A Delsarte–Yudin test of a Reed–Solomon code of length 3 and dimension 2 over GF(5) with all antipodes as a ground state of 1/(r² + 2) on S¹¹

N = 50 classical particles lie on the unit sphere in ℝ¹², and r is the chord between two. The energy E sums 1/(r² + 2) over all 1225 pairs, and E₀ is its minimum. The candidate is the values of all polynomials of degree below 2 over GF(5) at 3 fixed points, with each symbol replaced by a vertex of a regular simplex in ℝ⁴ centred at 0 and the whole vector normalized, together with their negatives.

Bounds are rounded outwards (lower ones down, upper ones up). Unlike other decimals, differences from a bound (also as percentages) use its printed value.

Words that differ in w places have the inner product 1 − (5/12)w. Any 2 symbols determine a word, so inclusion–exclusion counts its partners as 12 at w = 2, 12 at w = 3. The negatives repeat each count with the opposite sign.

With t = x·y = 1 − r²/2, a pair has f(t) = 1/(4 − 2t). The zonal polynomials of S¹¹ are P₁ = t, P₂ = (12t² − 1)/11, P₃ = (14t³ − 3t)/11, P₄ = (224t⁴ − 84t² + 3)/143, … Decimals are calculated from unrounded values, and then rounded.
t | partners n | f | P₂ | P₃ | P₄
−1 | 1 | 1/6 | 1 | −1 | 1
−1/4 | 12 | 2/9 | −1/44 | 17/352 | −1/104
−1/6 | 12 | 3/13 | −2/33 | 47/1188 | 68/11583
1/6 | 12 | 3/11 | −2/33 | −47/1188 | 68/11583
1/4 | 12 | 2/7 | −1/44 | −17/352 | −1/104
So E/N = ½ Σ n f = 73897/12012. The candidate's structure factors S_k = 1 + Σ n P_k are S₁ = 0, S₂ = 0, S₃ = 0, S₄ = 7375/3861, so it's a 3-design. Any configuration's S_k are sums of squares, and for h = Σ c_k P_k,
2E/N = 50c₀ − h(1) + Σ n (f − h) + Σ_(k≥1) c_k S_k.
A bound needs h ≤ f and c₁, c₂, … ≥ 0.

In an ideal 3-design, the 49 partners would have Σt = −1, Σt² = 19/6, Σt³ = −1. Gauss quadrature puts them at the roots of 222t² + 66t − 13, that is at −0.4326, 0.1353, with weights 13.44, 35.56. Let h touch f nearby. The divided differences of f at −3/7, −3/7, 1/7, 1/7 are
order 0: 7/34, 7/34, 7/26, 7/26
order 1: 49/578, 49/442, 49/338
order 2: 343/7514, 343/5746
order 3: 2401/97682
Newton's products expand as
t + 3/7 = 3/7 + P₁
(t + 3/7)² = 157/588 + (6/7) P₁ + (11/12) P₂
(t + 3/7)²(t − 1/7) = 137/4116 + (27/98) P₁ + (55/84) P₂ + (11/14) P₃
So h = 2933/11492 + (25529/195364) P₁ + (11319/195364) P₂ + (3773/195364) P₃. The slack f − h = (2401/97682)(t + 3/7)²(t − 1/7)²/(2 − t) is nonnegative on [−1, 1). Hence E₀/N ≥ (50c₀ − h(1))/2 = (50 × 2933/11492 − 45241/97682)/2, and
6.14895 ≤ E₀/N ≤ 6.15194.

These bounds differ by 0.00299, which is 2.8% of the 0.108 saved over random positions. Of the slack, 58.7% comes from t = −1, 10.8% from t = −1/4, 15.0% from t = −1/6, 0.5% from t = 1/6 and 15.0% from t = 1/4. The candidate is not a ground state: numerical descent reaches a verified E/N ≤ 6.14933, which is below the candidate's E/N by 0.00260, or 87% of the gap. So 6.14895 ≤ E₀/N ≤ 6.14933.

Lower degrees give 6.063 (degree 1, contacts at −0.02) and 6.129 (degree 2, contacts at −1, 0.045).